Weighted clusters for a compass–Heisenberg-type model on a six-coordinated tetragonal net, K = (−1, −1), J = 1

Spins 1/2 with Pauli matrices σ = (X, Y, Z) sit on an infinite six-coordinated tetragonal net. Its 3D cell has two sites (A1, A2), and A1(0,0,1) is A1 shifted by (0,0,1) cells. Each cell's six bonds form two symmetry classes:
class 1, K₁ = −1: x-bonds A1–A1(0,0,1), A2–A2(0,0,1) (making chains)
class 2, K₂ = −1: y-bonds A1–A2(−1,0,1), A1–A2(0,−1,1); z-bonds A1–A2, A1–A2(−1,−1,0) (making separate nets)
H = Σ K σᵞᵢσᵞⱼ + J Σ σᵢ·σⱼ counts each bond once, with J = 1. Here γ is the bond's own axis. Bound the ground-state energy per site, e.

Bounds are rounded outwards (lower ones down, upper ones up), and a tiny safety margin can shift even round values. Unless stated otherwise, gaps and percentages come from the printed numbers.

Let k₁, k₂ be the means of ⟨σᵞσᵞ⟩ over each class and c₁, c₂ those of ⟨σ·σ⟩ over each class. Then e = −k₁ − 2k₂ + c₁ + 2c₂. A symmetry that permutes the bonds' axes permutes X, Y and Z with them, by a rotation that includes time reversal if the permutation is odd. One bond is diagonal in Bell states, with levels −2, 2, 0, 0. Term by term, e ≥ −3 × 2 = −6.0000.

Any state bounds e from above. These repeat a unit along the given cell vectors, perhaps with commuting or disjoint gates on top, so that interval arithmetic can evaluate them on the infinite lattice.
optimized unit | repeated by | e ≤
two unentangled spins | (1,0,0) (0,1,0) (0,0,1) | −2 + 10⁻⁶
two spins with 6 commuting gates exp(−iθSᶻSᶻ), one a bond, in local axes | (1,0,0) (0,1,0) (0,0,1) | −2.1581
one 16-site cluster | (1,1,0) (1,−1,2) (1,−1,−2) | −2.2425
one 16-site cluster joined by four 4-site gates | (1,1,0) (1,−1,2) (1,−1,−2) | −2.3755

For Anderson's cluster bound, spread one cell's total couplings, −2 for k₁, −4 for k₂, 2 for c₁ and 4 for c₂, over the matching terms in a cluster, to make an operator W. Averaged over its symmetry copies, ⟨W⟩ = 2e in the ground state, so e ≥ λ/2 for its lowest eigenvalue λ. The weights can be tuned, and other terms added with weights that cancel over equivalent places, since neither changes that average. These are six of 47 clusters tried with tuned weights, each the best trade-off of bound and simplicity in its size range, except V, picked as a weaker contrast:
I, A1 with four of its six neighbours: A1, A1(0,0,−1), A1(0,0,1), A2(−1,0,1), A2(0,−1,1)
II, A1 with its six neighbours: A1, A1(0,0,1), A1(0,0,−1), A2, A2(−1,−1,0), A2(−1,0,1), A2(0,−1,1)
III, A1 with its six neighbours and two further sites: A1, A1(0,0,−1), A1(0,0,1), A2(−1,0,1), A2(0,−1,1), A2, A2(−1,−1,0), A2(−1,0,0), A2(0,−1,0)
IV, a class-1 bond with nine of its ten neighbours: A1, A1(0,0,1), A1(0,0,−1), A2(0,0,1), A2(−1,−1,1), A2, A2(−1,−1,0), A2(−1,0,1), A2(0,−1,1), A2(−1,0,2), A2(0,−1,2)
V, A1 with its six neighbours and four further sites: A1, A1(0,0,1), A1(0,0,−1), A1(0,0,2), A1(0,0,−2), A1(0,0,3), A1(0,0,−3), A2, A2(−1,−1,0), A2(−1,0,1), A2(0,−1,1)
VI, a class-1 bond with its ten neighbours and two further sites: A1, A1(0,0,1), A1(0,0,−1), A1(0,0,2), A1(0,0,−2), A1(0,0,3), A2(0,0,1), A2(−1,0,1), A2(0,−1,1), A2(−1,−1,1), A2, A2(−1,−1,0), A2(−1,0,2), A2(0,−1,2)

The table has certified lower bounds on e, with the number of free weights in brackets. The gap is from a row's best bound to the best trial state's energy, relative to that energy's magnitude, 2.3755.
cluster | sites | bonds by class | equal weights | tuned weights | added pair terms | added four-site terms | gap | seconds
I | 5 | 2+2 | −3.5817 | −3.5817 (2) | −3.3533 (6) | none free | 41% | 0.1
II | 7 | 2+4 | −2.9603 | none free | −2.9603 (1) | none free | 25% | 0.2
III | 9 | 4+6 | −3.1652 | −2.9145 (8) | −2.7620 (35) | not run | 16% | 1
IV | 11 | 6+8 | −3.0776 | −2.8434 (12) | −2.7155 (56) | not run | 14% | 7
V | 11 | 6+4 | −3.3442 | −2.9484 (4) | −2.8623 (23) | not run | 20% | 2
VI | 14 | 9+8 | −3.1506 | −2.8161 (8) | −2.6879 (40) | not run | 13% | 37
On VI, tuned weights close 43% of the gap from −3.1506 and added pair terms 17%. The 9 sites of III beat the 11 of V by 0.1003.

Number the sites of VI from 1 to 14. Each row's terms share its weight evenly.
for | terms | equal weight | mean in a ground state of that W | tuned weight
k₁ | 1–2 | −2/9 | −0.398 | −1.07
k₁ | 1–3, 2–4 | −4/9 | −0.044 | −0.56
k₁ | 3–5, 4–6 | −4/9 | −0.928 | 0.07
k₁ | 7–11, 8–13, 9–14, 10–12 | −8/9 | −0.738 | −0.44
k₂ | 1–8, 1–9, 2–7, 2–10 | −2 | −0.320 | −2
k₂ | 1–11, 1–12, 2–13, 2–14 | −2 | −0.320 | −2
c₁ | 1–2 | 2/9 | −0.939 | 1.02
c₁ | 1–3, 2–4 | 4/9 | −0.438 | 0.68
c₁ | 3–5, 4–6 | 4/9 | −2.855 | 0.01
c₁ | 7–11, 8–13, 9–14, 10–12 | 8/9 | −1.994 | 0.29
c₂ | 1–8, 1–9, 2–7, 2–10 | 2 | −1.329 | 2
c₂ | 1–11, 1–12, 2–13, 2–14 | 2 | −1.329 | 2
Equal weights let c₁ be −2.855 on 3–5 but −0.438 on the equivalent 1–3. Tuning gives these two terms the weights 0.0050 and 0.34, and both means become −1.180 in a mixture of the tuned W's lowest states. With these rounded weights, interval Cholesky factorization proves W ≥ −5.6326, so e ≥ −2.8163. The table's −2.8161 comes from a separate certificate, with the weights tuned to seven decimals.

That optimum still tells apart operators that the lattice makes equivalent. Added terms equalize the sets (a), (b) and (c) in turn, each the best of up to four tried, using nine of the 32 further free weights.
set | added terms | mean just before its turn | weight
(a) | Y₁Y₂, Z₁Z₂ | −0.460 | −0.2
(a) | Y₁Y₃, Z₂Z₄ | −0.460 | 0.28
(a) | Y₂Y₄, Z₁Z₃ | −0.460 | −0.11
(a) | Y₃Y₅, Z₄Z₆ | −0.460 | −0.02
(a) | Y₄Y₆, Z₃Z₅ | −0.460 | −0.01
(a) | Y₇Y₁₁, Y₁₀Y₁₂, Z₈Z₁₃, Z₉Z₁₄ | −0.717 | −0.53
(a) | Y₈Y₁₃, Y₉Y₁₄, Z₇Z₁₁, Z₁₀Z₁₂ | −0.203 | 0.59
(b) | Y₁Y₆, Z₂Z₅ | −0.194 | 0.07
(b) | Y₂Y₅, Z₁Z₆ | −0.194 | 0.08
(b) | Y₃Y₄, Z₃Z₄ | −0.549 | −0.15
(c) | Y₁Y₇, Y₁Y₁₀, Z₂Z₈, Z₂Z₉ | 0.297 | −0.28
(c) | Y₃Y₁₁, Y₃Y₁₂, Z₄Z₁₃, Z₄Z₁₄ | 0.415 | 0.28
The twelve earlier weights are now −0.77, −0.73, 0.03, −0.53, −2.08, −1.92, 0.97, 0.72, 0, 0.31, 2.03, 1.97. With this rounding, W ≥ −5.4119, so e ≥ −2.7060, a gain of 0.1103. With unrounded weights, the three steps bring 75.8%, 16.6% and 7.6% of the gain. The table's −2.6879 comes from a separate certificate, with all 40 free weights tuned to seven decimals.

The best lower bound is the table's entry for VI with added pair terms, whose certificate isn't printed. So −2.6879 ≤ e ≤ −2.3755, which is 0.3755 to 0.6879 below the unentangled state's −2. Diagonalizing 16 sites with periods (1,0,2) (1,0,−2) (0,2,0) gives an uncertified −2.1403, which the upper bound rules out for the infinite lattice.
uncertified mean | optimum of cluster VI | best trial state | difference × coefficient in e
k₁ | −0.2817 | −0.8557 | 0.5740
k₂ | −0.3166 | −0.1113 | −0.4106
c₁ | −1.0854 | −1.3518 | −0.2664
c₂ | −1.2587 | −1.0510 | 0.4154
The last column adds up to 0.3124, which is cluster VI's gap.

Retuning cluster IV, without added terms, at other values of J gives these bounds, beside its uncertified means:
J | e ≥ | k₁ | k₂ | c₁ | c₂
0.25 | −1.4262 | 0.28 | 0.61 | −0.43 | 0.34
0.5 | −1.5001 | 0.30 | 0.35 | −0.39 | −0.30
0.75 | −2.0027 | −0.14 | −0.03 | −1.15 | −0.90
1.25 | −3.7823 | −0.38 | −0.32 | −1.34 | −1.25
1.5 | −4.7531 | −0.40 | −0.36 | −1.34 | −1.29
2 | −6.7257 | −0.40 | −0.40 | −1.34 | −1.31
Used as a trial state at another J, the original ground state has energy e + (c₁ + 2c₂)(J − 1), which can't be below that row's bound. Since e ≤ −2.3755, J = 2 gives c₁ + 2c₂ ≥ (−6.7257 + 2.3755)/1 ≥ −4.351 and J = 0.5 gives c₁ + 2c₂ ≤ (−1.5001 + 2.3755)/(−0.5) ≤ −1.750.